A rotor, row by row in Fourier space

(a) A particle on a ring has H = p² + V on 2π-periodic functions, with p = −i d/dθ and V = −cos θ + cos 3θ. Enclose its lowest energy E₀.
(b) As in (a), with H = (p − 1/2)² + V.

Bounds are rounded outwards (lower ones down, upper ones up). Gaps and percentages come from the rounded numbers as printed.

(a) On e^(inθ), H has the diagonal dₙ = n², with −1/2 at distance 1 and 1/2 at distance 3. For weights wₙ > 0, 2|ab| ≤ ta² + b²/t with t = wₘ/wₙ on each link shows that H ≥ E if (dₙ − E)wₙ ≥ Σ|Hₙₘ|wₘ, summed over m ≠ n, in every row. Start from w = 1 and raise the weights to the least integers that work.

For E = −2/3 the weights are 3, 6, 3 at n = −1, …, 1, and by symmetry half the rows suffice:
  n = 0: (2/3)·6 = 4 ≥ (1/2)(3 + 3) + (1/2)(1 + 1) = 4
  n = 1: (5/3)·3 = 5 ≥ (1/2)(6 + 1) + (1/2)(1 + 1) = 9/2
Further out w = 1, the left side is at least 14/3 and the right at most 9/2. So E₀ ≥ −2/3 > −0.667.

For E = −1/2 the weights are 2, 3, 11, 26, 11, 3, 2 at n = −3, …, 3, and by symmetry half the rows suffice:
  n = 0: (1/2)·26 = 13 ≥ (1/2)(11 + 11) + (1/2)(2 + 2) = 13
  n = 1: (3/2)·11 = 33/2 ≥ (1/2)(26 + 3) + (1/2)(3 + 1) = 33/2
  n = 2: (9/2)·3 = 27/2 ≥ (1/2)(11 + 2) + (1/2)(11 + 1) = 25/2
  n = 3: (19/2)·2 = 19 ≥ (1/2)(3 + 1) + (1/2)(26 + 1) = 31/2
Further out w = 1, the left side is at least 33/2 and the right at most 15/2. So E₀ ≥ −1/2 = −0.5.

The amplitudes −1, 0, 5, 14, 5, 0, −1 from n = −3 give E₀ ≤ [9 + 25 + 25 + 9 − (70 + 70) + (−14 − 14)]/(1 + 25 + 196 + 25 + 1) = −25/62 < −0.403.

So −0.500 ≤ E₀ ≤ −0.403, a gap of 8.6% of the zero-point energy (1.13). Numerically (uncertified) E₀ ≈ −0.4126. On the same scale the lower bounds −0.667 and −0.500 miss it by 23% and 7.7%, and the upper by 0.85%. Weights ignore the links' signs, and so can't pass about −0.471, the numerical level with every link made negative.

(b) On e^(inθ), H has the diagonal dₙ = (n − 1/2)², with −1/2 at distance 1 and 1/2 at distance 3.

For E = −2/3 the weights are 2, 5, 5, 2 at n = −1, …, 2, and by symmetry half the rows suffice:
  n = 1: (11/12)·5 = 55/12 ≥ (1/2)(5 + 2) + (1/2)(1 + 1) = 9/2
  n = 2: (35/12)·2 = 35/6 ≥ (1/2)(5 + 1) + (1/2)(2 + 1) = 9/2
Further out w = 1, the left side is at least 83/12 and the right at most 9/2. So E₀ ≥ −2/3 > −0.667.

For E = −12/25 the weights are 2, 5, 18, 18, 5, 2 at n = −2, …, 3, and by symmetry half the rows suffice:
  n = 1: (73/100)·18 = 657/50 ≥ (1/2)(18 + 5) + (1/2)(2 + 1) = 13
  n = 2: (273/100)·5 = 273/20 ≥ (1/2)(18 + 2) + (1/2)(5 + 1) = 13
  n = 3: (673/100)·2 = 673/50 ≥ (1/2)(5 + 1) + (1/2)(18 + 1) = 25/2
Further out w = 1, the left side is at least 1273/100 and the right at most 11. So E₀ ≥ −12/25 = −0.48.

The amplitudes −1, −1, 2, 14, 14, 2, −1, −1 from n = −3 give E₀ ≤ [49/4 + 25/4 + 9 + 49 + 49 + 9 + 25/4 + 49/4 − (1 − 2 + 28 + 196 + 28 − 2 + 1) + (−14 − 14 + 4 − 14 − 14)]/(1 + 1 + 4 + 196 + 196 + 4 + 1 + 1) = −149/404 < −0.368.

So −0.480 ≤ E₀ ≤ −0.368, a gap of 9.7% of the zero-point energy (1.16). Numerically (uncertified) E₀ ≈ −0.3798. On the same scale the lower bounds −0.667 and −0.480 miss it by 25% and 8.6%, and the upper by 1.0%. Weights ignore the links' signs, and so can't pass about −0.446, the numerical level with every link made negative.